Eight pairs in 16 uncorrelated levels, with constant pairing

A grain has 16 twofold levels at ε₁, …, ε₁₆ = 0, 0.6, 2.4, 5.2, 5.4, 6, 8.8, 9, 9.2, 12, 12.2, 12.8, 13.9, 14.2, 14.5, 15. With b_i† creating a pair in level i and n_i = b_i†b_i = 0 or 1, H = Σ 2ε_i n_i − Σ G_ij b_i†b_j, where G_ij = 0.3 for all i and j. Bound the lowest energy E of 16 electrons that are all paired (12,870 states).

Bounds are rounded outwards (lower ones down, upper ones up). Gaps come from the printed numbers.

The best single filling of eight levels gives E ≤ 74.8 − 2.4 = 72.4. Second-order perturbation theory lowers that by 0.3²/0.4 + 0.3²/0.8 + 0.3²/6 + 0.3²/6.4 + … (64 terms) ≈ 0.734, to 71.666, which the bounds below show to be over E. ⟨H⟩ is linear in the positive matrix P_ij = ⟨b_i†b_j⟩ of trace 8, and a single pair's energies are ≥ −0.53, 0.90, 4.45, 9.76, …, so E ≥ 8·(−0.53) = −4.24. Yang's cap of 8·9/16 = 9/2 on P's eigenvalues gives E ≥ (9/2)·(−0.53) + (7/2)·0.90 ≥ 0.76.

Projected BCS gives E ≤ 71.287 and diagonalization gives E ≤ 71.179, a gain of 1.221 on the single filling, and gaps are shares of that. Minimizing ⟨H⟩ under more and more conditions that every state obeys (⪰ 0 marks a Gram matrix) gives lower bounds:
(1) P ⪰ 0, ⟨n_i⟩ ≤ 1 and Σ⟨n_i⟩ = 8 (136 moments, 40 ms): E ≥ 49.422, gap 1782%. This optimum has |P(1,2)| = 1.00, above √((1 − ⟨n₁⟩)(1 − ⟨n₂⟩)) = √((1 − 1.00)(1 − 1.00)), which (2) forbids.
(2) Holes, ⟨b_i b_j†⟩ ⪰ 0 (136 moments, 50 ms): E ≥ 71.065, gap 9.3%.
(3) Positive density matrices for all 120 sets of two levels (256 moments, 0.4 s): E ≥ 71.065, no gain to these digits.
(4) ⟨n_i n_j⟩ ⪰ 0 and Σ_j ⟨n_i n_j⟩ = 8⟨n_i⟩ (256 moments, 0.4 s): E ≥ 71.148, gap 2.5%.
(5) The 32 matrices ⟨m b_i†b_j + (1 − m) b_j b_i†⟩ ⪰ 0, with m = n_k or 1 − n_k and i, j ≠ k (256 moments, 0.5 s): E ≥ 71.148, no gain to these digits.
(6) Both halves of (5) separately, with Σ_(k≠i,j) ⟨n_k b_i†b_j⟩ = 7 P_ij for i ≠ j (1,936 moments, 5 s): E ≥ 71.159, gap 1.6%.
At (5), dropping (2) gives 71.096, (3) gives 71.065 and (4) gives 71.121.

Some of the moments at some of these optima (uncertified), beside the trial states':
optimum | (1) | (2) | (4) | (6) | projected BCS | diagonalization
⟨n₁⟩ | 1.00 | 1.00 | 1.00 | 1.00 | 1.00 | 1.00
⟨n₅⟩ | 1.00 | 0.98 | 0.98 | 0.99 | 0.99 | 0.99
⟨n₆⟩ | 1.00 | 0.98 | 0.98 | 0.98 | 0.98 | 0.98
⟨n₇⟩ | 0.65 | 0.77 | 0.80 | 0.80 | 0.80 | 0.80
⟨n₈⟩ | 0.53 | 0.66 | 0.69 | 0.69 | 0.71 | 0.69
⟨n₉⟩ | 0.44 | 0.48 | 0.47 | 0.47 | 0.45 | 0.47
⟨n₁₀⟩ | 0.09 | 0.04 | 0.03 | 0.03 | 0.03 | 0.02
⟨n₁₁⟩ | 0.08 | 0.04 | 0.02 | 0.02 | 0.02 | 0.02
⟨n₁₂⟩ | 0.06 | 0.02 | 0.02 | 0.02 | 0.02 | 0.02
⟨n₁₆⟩ | 0.03 | 0.01 | 0.01 | 0.01 | 0.01 | 0.01
P(8,1) | 0.73 | 0.03 | 0.03 | 0.03 | 0.03 | 0.03
P(8,7) | 0.58 | 0.28 | 0.23 | 0.23 | 0.23 | 0.23
P(8,9) | 0.48 | 0.41 | 0.38 | 0.38 | 0.36 | 0.37
P(8,10) | 0.21 | 0.13 | 0.10 | 0.10 | 0.10 | 0.10
P(8,16) | 0.13 | 0.06 | 0.05 | 0.05 | 0.06 | 0.05
P's top eigenvalue | 8.00 | 1.61 | 1.49 | 1.49 | 1.48 | 1.47

In all, E is 71.159 to 71.179, with the lower bound from step (6), whose own certificate isn't printed. Other sectors are bounded by separate runs of step (6) and of the trial states. A single electron added to level 9 blocks it and brings ε = 9.2, for an energy of 81.104 to 81.110, while 8 pairs have 71.159 to 71.179 and 9 have 89.831 to 89.843. The first minus the mean of the other two, an odd–even difference, is 0.593 to 0.615, so an unpaired electron in this level costs energy.